Thermal correlation of the spin-½ compass model on the triangular lattice at T = 6

The infinite triangular lattice has a site at each integer (x,y). Sites that differ by (1,0) share a bond of type 1, that differ by (0,1) share a bond of type 2, and those that differ by (1,−1) share a bond of type 3. Each site has Pauli matrices X, Y, Z, and H is the sum of XᵢXⱼ over bonds of type 1, YᵢYⱼ over bonds of type 2 and ZᵢZⱼ over bonds of type 3. Bound ⟨X₁X₂⟩, where spin 1 is on the site at (0,0) and spin 2 is on the site at (1,0), in any equilibrium state at temperature T = 6 that has all of H's symmetries.

Bounds are rounded outwards (lower ones down, upper ones up), unless marked "about". Gaps come from the printed numbers.

In equilibrium no local operator a can lower the free energy, which gives the energy–entropy balance ⟨a†[H,a]⟩/T ≥ ⟨a†a⟩ ln(⟨a†a⟩/⟨aa†⟩). The right side is convex, and so at least its tangent (1 + t)⟨a†a⟩ − c⟨aa†⟩ whenever c ≥ eᵗ.

Number the nearby sites 3 = (−1,0), 4 = (0,1), 5 = (0,−1), 6 = (1,−1), 7 = (−1,1), 8 = (2,0), 9 = (1,1), 10 = (2,−1). Then [H, X₁] = −2iZ₁Y₄ − 2iZ₁Y₅ + 2iY₁Z₆ + 2iY₁Z₇ and [H, Z₁] = −2iY₁X₂ − 2iY₁X₃ + 2iX₁Y₄ + 2iX₁Y₅, and so on. Symmetry, with complex conjugation, reduces the averages needed below to m₁ = ⟨X₁X₂⟩, m₂ = ⟨Z₁Z₂⟩, m₃ = ⟨X₂X₅⟩ and m₄ = ⟨X₂X₃⟩. Each inequality is scaled to whole numbers.

For a lower bound:
a = −iY₂ + X₁Z₂ − iY₁ + Z₁X₂ has ⟨a†a⟩ = 4 − 4m₁ + 8m₂, ⟨aa†⟩ = 4 + 4m₁ and ⟨a†[H,a]⟩ = 8 − 48m₁ − 16m₃ + 8m₄, and with t = 1, c = 11/4 gives 13 + 33m₁ − 48m₂ − 8m₃ + 4m₄ ≥ 0.
a = −iY₂ + X₁Z₂ + iY₁ − Z₁X₂ has ⟨a†a⟩ = 4 − 4m₁ − 8m₂, ⟨aa†⟩ = 4 + 4m₁ and ⟨a†[H,a]⟩ = 8 − 48m₁ + 16m₃ + 8m₄, and with t = 1, c = 11/4 gives 13 + 33m₁ + 48m₂ + 8m₃ + 4m₄ ≥ 0.
Added with weights 1, 1, these make 26 + 66m₁ + 8m₄ ≥ 0. As no m exceeds 1 in size, m₁ ≥ −17/33, about −0.515.

For an upper bound:
a = −Y₁Y₂ − Z₁Z₂ has ⟨a†a⟩ = 2 − 2m₁, ⟨aa†⟩ = 2 − 2m₁ and ⟨a†[H,a]⟩ = −24m₁ + 8m₄, and with t = 0, c = 1 gives −3m₁ + m₄ ≥ 0.
a = −iY₂ − X₁Z₂ has ⟨a†a⟩ = 2 + 2m₁, ⟨aa†⟩ = 2 − 2m₁ and ⟨a†[H,a]⟩ = −4 − 24m₁ − 4m₄, and with t = 0, c = 1 gives −1 − 12m₁ − m₄ ≥ 0.
Added with weights 1, 1, these make −1 − 15m₁ ≥ 0. So m₁ ≤ −1/15, about −0.067.

Imposing this for every a on k connected sites, at 12 equally spaced t up to ±1.1, with stationarity and positive density matrices on k + 1 sites, is a semidefinite program. Gaps are relative to the size of a 14-site cluster's uncertified −0.15.
k | shapes of k sites | unknown averages | m₁ ≥ | m₁ ≤ | gap | time
1 | 1 | 2 | −1.000 | 0.004 | 669% | 0.06 s
2 | 1 | 6 | −0.497 | −0.069 | 285% | 0.1 s
3 | 3 | 102 | −0.300 | −0.095 | 137% | 2 s

At k = 3, the range is [−0.576, 0.576] without the balance inequalities, [−0.570, −0.095] with only the negative t, [−0.300, −0.084] with only the positive t, and [−0.303, −0.093] with four t up to ±0.9. Leaving out stationarity changes neither end by as much as 0.001. At other temperatures, with the t spaced to suit, it is [−0.050, −0.035] at T = 24, [−0.118, −0.062] at T = 12, [−0.529, −0.123] at T = 3 and [−0.576, −0.141] at T = 3/2.